8 repelling beads joined by 14 springs

Classical beads a to h move in a plane. Each of the springs ab, ac, ad, bc, bd, bg, cd, de, ef, eg, eh, fg, fh, gh has the energy r²/2, and each of the 28 pairs of beads adds 1/r, r being their distance. Springs can cross. Enclose the lowest energy E₀.

Bounds are rounded outwards (lower ones down, upper ones up), the best c down, and energies in other dimensions up. Unless stated otherwise, gaps come from the printed bounds.

For any w > 0, 1/r ≥ m(w) − wr²/2 with m = (3/2)w^(1/3), and equality at w = 1/r³. Giving each pair a weight w leaves Σ m(w) plus a quadratic form in the positions, with the matrix Ω = L − L(w), where L is the springs' graph Laplacian and L(w) that of the weights. So Ω ⪰ 0 proves E₀ ≥ Σ m(w).

Equal weights. The degrees are 3, 4, 3, 4, 4, 3, 4, 3, and det(λ − L) = λ(λ − 4)⁴(λ − 6)(λ² − 6λ + 4). Its lowest nonzero root, 0.76393, must cover the eigenvalue 8w of L(w), so w = 0.09549 (rounded down) and E₀ ≥ 19.19.

Paths. There are 14, 10, 4 pairs at graph distances D = 1, 2, 3. Try w = c/D³. By Cauchy–Schwarz a pair's r² is at most D times the sum of r² along a shortest path, so it loads each spring there by c/D², shared equally among such paths. The loads, divided by c, are
bg de: 1 + 5/4 + 2/9 = 2.4722
ab ad bc cd ef eh fg gh: 1 + 1/4 + 1/9 = 1.3611
bd eg: 1 + 1/4 = 1.25
ac fh: 1
Loads up to 1 keep Ω ⪰ 0, so c ≈ 0.4045. The unrounded c gives m ≈ 1.1093, 0.5547, 0.3698 and E₀ ≥ 22.55. Testing Ω directly allows c = 0.5381, for 24.80.

Free weights. E is convex in the Gram matrix of the beads, so its minimum in 7 dimensions is easy to find, and its unrounded distances give the best w, here rounded down.
pairs | D | r | w | m | r in 2D
ab ad bc cd ef eh fg gh | 1 | 1.115 | 0.722 | 1.3457 | 0.97–1.32
ac fh | 1 | 0.945 | 1.18 | 1.5851 | 0.87
bd eg | 1 | 0.987 | 1.04 | 1.5197 | 0.91
bg de | 1 | 1.503 | 0.294 | 0.9974 | 1.49
ae ag bf bh ce cg df dh | 2 | 2.480 | 0.0655 | 0.6047 | 2.46–2.62
be dg | 2 | 1.798 | 0.172 | 0.8342 | 1.75
af ah cf ch | 3 | 3.332 | 0.027 | 0.4500 | 3.44–3.55
Ω has the diagonal 0.191, 0.919, 0.191, 0.919, 0.919, 0.191, 0.919, 0.191, and exact elimination finds only the positive pivots 0.191, 0.514, 0.02, 0.220, 0.004, 0.006, 0.003. So E₀ ≥ 27.27. Weights of 14 digits (<0.01 s) give 27.28, and with the best of 150 descents in 2D,
27.28 ≤ E₀ ≤ 27.61.

Relative to the upper bound, the gap is 30% with equal weights, 18% with paths, 10% with the best c and 1.2% with free weights. The relaxed optimum spans 4 dimensions (numerically), with Σx² = 12.9, 0.974, 0.446, 0.446 along its principal axes. The trial has Σx² = 14.0, 1.60. Of the gap, from unrounded values, 1.9% is the quadratic form Ω, and the tangents lose 98.1%, led by the rows of ab (82.3%), ac (6.1%) and bd (5.5%). The best energies found in 1D (30.82) and in 3D (27.29) obey the same bound.